Intermediate Hamiltonians for the Lorentzian-screened Coulomb potential in two dimensions

In the continuum in two dimensions, H = −½∇² + V(r) in atomic units, with V(r) = −1/(r(1 + 0.5r²)). Bound the lowest level E with m = 0, by splitting off a solvable Coulomb Hamiltonian H₀ and projecting the rest on N functions. Errors, in brackets, are relative to the binding energy.

Bounds are rounded outwards (lower ones down, upper ones up), and the Sturmians' κ and Z in the safe direction. Errors come from the printed numbers.

Write H = H₀ + W with W > 0. By Cauchy–Schwarz, W ≥ Σ|i⟩(B⁻¹)ᵢⱼ⟨j| for any N functions, where Bᵢⱼ = ⟨i|1/W|j⟩. Bazley takes H₀'s lowest eigenstates, so the levels are bounded below by those of an N×N matrix, but capped at the first level of H₀ that is left out. Ritz's upper bound uses ⟨i|W|j⟩ in place of B⁻¹. Integrals and eigenvalues are enclosed in interval arithmetic, and errors are measured from the middle of a validated node count's interval. The tables give that matrix's lowest eigenvalue, the cap, and the resulting bounds.

For m = 0, −1.80752681 < E < −1.80752680, and the next level is between −0.002823 and −0.002822. The base potential −1.05/r leaves W = (1.05 − 2/(2 + r²))/r. H₀'s levels begin −2.205, −0.245 and −0.0882, and its first two reduced radial functions are √r e^(−21r/10) and (1 − 7r/5)√r e^(−7r/10). In the first, ⟨1/W⟩ ≈ 2.799564, whose inverse 0.357198 replaces ⟨W⟩ ≈ 0.398622. For N = 2, with normalized functions, B ≈ [[2.799564, 0.005252445], [0.005252445, 3.832489]] and B⁻¹ ≈ [[0.357199, −0.000489544], [−0.000489544, 0.260928]].
N | matrix's lowest | cap | lower | Ritz | lower, next level
1 | −1.8478 | −0.245 | −1.848 (2.2%) | −1.8063 (0.068%) | −0.245 (8580%)
2 | −1.8478 | −0.0882 | −1.848 (2.2%) | −1.8064 (0.062%) | −0.0882 (3020%)
3 | −1.8478 | −0.045 | −1.848 (2.2%) | −1.8064 (0.062%) | −0.0450 (1490%)
4 | −1.8478 | −49/1800 | −1.848 (2.2%) | −1.8064 (0.062%) | −0.0273 (867%)
6 | −1.8478 | −441/33800 | −1.848 (2.2%) | −1.8064 (0.062%) | −0.0131 (364%)

Bound Coulomb states are not complete, but the Sturmians Sₙ, which are √r e^(−κr) times Laguerre polynomials orthonormal in the weight 1/r, are. With a base −Z/r, they make H₀ + ½κ² diagonal, with entries κ(n + 0.5) − Z for n = 0, 1, …. Projecting W on Sₙ/r then proves E ≥ −½κ² if that diagonal plus B⁻¹ is positive, and no omitted entry is negative. Any Z ≥ 1 keeps W positive, and Z is taken about as large as the omitted entries allow. The Ritz column uses its own κ, at which −½κ² is its result. For N = 1, κ = 1.90169 and Z = 2.8 give the entries −1.849155 and 0.052535, and B⁻¹ ≈ 1.8491584 lifts the first to 3.4×10⁻⁶. For N = 2, κ = 1.901369 and Z = 4.7 give the entries −3.7493155, −1.8479465 and 0.0534225. Then B ≈ [[0.2666025903, 0.005691918548], [0.005691918548, 0.2538192431]], and the sum [[0.003382476, −0.08415458], [−0.08415458, 2.093752]] has determinant 7.3×10⁻⁸.
N | κ | Z | lower | Sturmian Ritz | time
1 | 1.90169 | 2.8 | −1.80822 (0.038%) | −1.793 (0.80%) | 60 ms
2 | 1.901369 | 4.7 | −1.807603 (0.0042%) | −1.80735 (0.0098%) | 0.2 s
3 | 1.9013341 | 6.6 | −1.8075357 (0.00049%) | −1.80739 (0.0076%) | 0.3 s
From below, one Sturmian beats the best result with six bound states.